Ground-state bootstrap of coupled anharmonic modes

On the whole of ℝ², with ħ = 1, H = ½(p_x² + p_y²) + V and
  V = −x² + 0.5x⁴ + 2y² + 0.5y⁴ − 0.5x²y − 0.5x²y² + xy.
Bound the ground energy E₀ on both sides.

Bounds, including derived ones, are rounded outwards (lower ones down, upper ones up). Widths, growth factors and percentages come from the printed numbers, and keep two significant digits.

The partial derivatives of V are
  V_x = 2x³ − xy² − xy − 2x + y
  V_y = −x²y + 2y³ − 0.5x² + x + 4y
Stationarity, ⟨[H, O]⟩ = 0, gives
  O = xp_x: ⟨p_x²⟩ = 2⟨x⁴⟩ − ⟨x²y²⟩ − ⟨x²y⟩ − 2⟨x²⟩ + ⟨xy⟩
  O = yp_y: ⟨p_y²⟩ = −⟨x²y²⟩ + 2⟨y⁴⟩ − 0.5⟨x²y⟩ + ⟨xy⟩ + 4⟨y²⟩
  O = p_x: 2⟨x³⟩ − ⟨xy²⟩ − ⟨xy⟩ − 2⟨x⟩ + ⟨y⟩ = 0
  O = p_y: −⟨x²y⟩ + 2⟨y³⟩ − 0.5⟨x²⟩ + ⟨x⟩ + 4⟨y⟩ = 0
So E₀ = ⟨ε⟩, with ε = 1.5x⁴ − 1.5x²y² + 1.5y⁴ − 1.25x²y − 2x² + 2xy + 4y².

Every state has ⟨O†O⟩ ≥ 0, and the ground state also has ⟨O†[H, O]⟩ ≥ 0, as O cannot lower its energy. For O = ∂_x + W, with a polynomial W, these are ⟨P⟩ ≥ 0 and ⟨N⟩ ≥ 0, where
  P = xV_x + W² − W_x, N = ½V_xx − 2WV_x + 0.5|∇W|², and likewise in the other variables.

From below:
  O = ∂_x + 0.2 + 0.4x + 0.5y − 0.2x²: P₁ = 2.04x⁴ − x²y² − 0.16x³ − 1.2x²y − 1.92x² + 1.4xy + 0.25y² + 0.56x + 0.2y − 0.36
  O = ∂_y + 0.1 + 0.4x + 1.7y − 0.3x² + 0.2y²: P₂ = 0.09x⁴ − 1.12x²y² + 2.04y⁴ − 0.24x³ − 1.52x²y + 0.16xy² + 0.68y³ + 0.1x² + 2.36xy + 6.93y² + 0.08x − 0.06y − 1.69
  ε − 0.5P₁ − 0.5P₂ = 0.435x⁴ − 0.44x²y² + 0.48y⁴ + 0.2x³ + 0.11x²y − 0.08xy² − 0.34y³ − 1.09x² + 0.12xy + 0.41y² − 0.32x − 0.07y + 1.025
This equals 0.15 + vᵀGv, where the positive pivots of G's Gaussian elimination show that it is a sum of squares:
  v = (y², x², y, x, 1), G = [0.48, −0.22, −0.17, −0.04, 0.13; −0.22, 0.435, 0.055, 0.1, −0.58; −0.17, 0.055, 0.15, 0.06, −0.035; −0.04, 0.1, 0.06, 0.07, −0.16; 0.13, −0.58, −0.035, −0.16, 0.875], pivots ≈ 0.48, 0.33, 0.088, 0.017, 0.019
Hence E₀ ≥ 0.15.

From above:
  O = ∂_x + 2.2x + 0.1y: N₃ = −8.8x⁴ − 0.4x³y + 4.4x²y² + 0.2xy³ + 4.4x²y + 0.2xy² + 11.8x² − 4xy − 0.7y² − 0.5y + 1.425
  O = ∂_y + 0.1x + 2.4y: N₄ = 0.2x³y + 4.8x²y² − 0.4xy³ − 9.6y⁴ + 0.1x³ + 2.4x²y − 0.7x² − 5.6xy − 16.2y² + 4.885
  −ε − 0.18N₃ − 0.23N₄ − 0.01V_x − 0.01V_y = 0.084x⁴ + 0.026x³y − 0.396x²y² + 0.056xy³ + 0.708y⁴ − 0.043x³ − 0.084x²y − 0.026xy² − 0.02y³ + 0.042x² + 0.018xy − 0.148y² + 0.01x + 0.04y − 1.38005
This equals −1.43 + vᵀGv:
  v = (y², xy, x², y, x, 1), G = [0.708, 0.028, −0.212, −0.01, 0.021, −0.099; 0.028, 0.028, 0.013, −0.034, −0.0178, −0.0175; −0.212, 0.013, 0.084, −0.0242, −0.0215, 0.0121; −0.01, −0.034, −0.0242, 0.05, 0.0265, 0.02; 0.021, −0.0178, −0.0215, 0.0265, 0.0178, 0.005; −0.099, −0.0175, 0.0121, 0.02, 0.005, 0.04995], pivots ≈ 0.71, 0.027, 0.0035, 0.0078, 0.0027, 0.014
Hence E₀ ≤ 1.43.

Give weight 1 to x and y and weight 2 to each momentum. Both conditions, for all O up to a total weight, and stationarity, for products of two such O, form a semidefinite program in the moments. Its least and greatest ⟨H⟩ bound E₀, and its duals are checked exactly. The width between the bounds is relative to the zero-point energy, E₀ − min V ≈ 2.04.

constraints | free moments | lower | upper | width | seconds
⟨V⟩ with position moments only | 14 | −1.0933 | none | — | 0.01
weight 2, without ⟨O†[H, O]⟩ ≥ 0 | 11 | 0.24 | none | — | 0.02
weight 2 (8 operators) | 17 | 0.24 | 1.38 | 0.56 | 0.03
weight 3 (16 operators) | 35 | 0.904 | 1.16 | 0.13 | 0.08
weight 4 (30 operators) | 52 | 0.94243 | 0.998 | 0.027 | 0.3
weight 5 (50 operators) | 85 | 0.9429852 | 0.94327 | 1.4×10⁻⁴ | 3
weight 6 (80 operators) | 115 | 0.94299182 | 0.94299276 | 4.6×10⁻⁷ | 16
weight 7 (120 operators) | 167 | 0.94299190 | 0.94299192 | 9.8×10⁻⁹ | 58

Trial states give E₀ ≤ 1.06 (Hartree product) and E₀ ≤ 0.94299192 (44 oscillator states a variable). The bootstrap's upper bound passes the first at weight 4.

With constraints left out at weight 5, each bound's distance from the opposite end of the best interval, [0.94299190, 0.94299192], grows by the factor in brackets:

restriction | lower | upper
momenta appear in no product | 0.911 (×4800) | 1.25 (×1100)
no product of two momenta | 0.94256 (×64) | 1.000 (×200)
no O above weight 2 mixes variables | 0.9402 (×420) | 0.984 (×150)
⟨O†[H, O]⟩ ≥ 0 only to weight 4, stationarity kept | 0.94243 (×84) | 0.998 (×200)
no O of weight 5 acts on x | 0.94248 (×76) | 0.991 (×170)

The same constraints bound other means. The further columns are uncertified.

mean of | certified at weight 5 | a loose optimum at weight 2, without ⟨O†[H, O]⟩ ≥ 0 | Hartree product state
x | [−0.4490, −0.4472] | −0.12 | −0.27
y | [0.21485, 0.21534] | 0.20 | 0.14
x² | [0.91152, 0.91228] | 1.54 | 0.72
y² | [0.32570, 0.32591] | 0.44 | 0.25
xy | [−0.26699, −0.26652] | −0.46 | −0.036
x⁴ | [1.7113, 1.7135] | 2.46 | 1.13
p_x² | [0.59485, 0.59585] | 0.24 | 0.51

The covariance of x and y is in [−0.1710, −0.1698], so they are anticorrelated. The variance of x is at least 0.709, so the dipole sum rule makes its polarizability at least 4 × 0.709² ≥ 2.010. A Gaussian with variances 0.53 and 0.23, centred at (−0.08, 0.07), gives E₀ ≤ 1.140, above the best upper bound by 9.7% of the zero-point energy.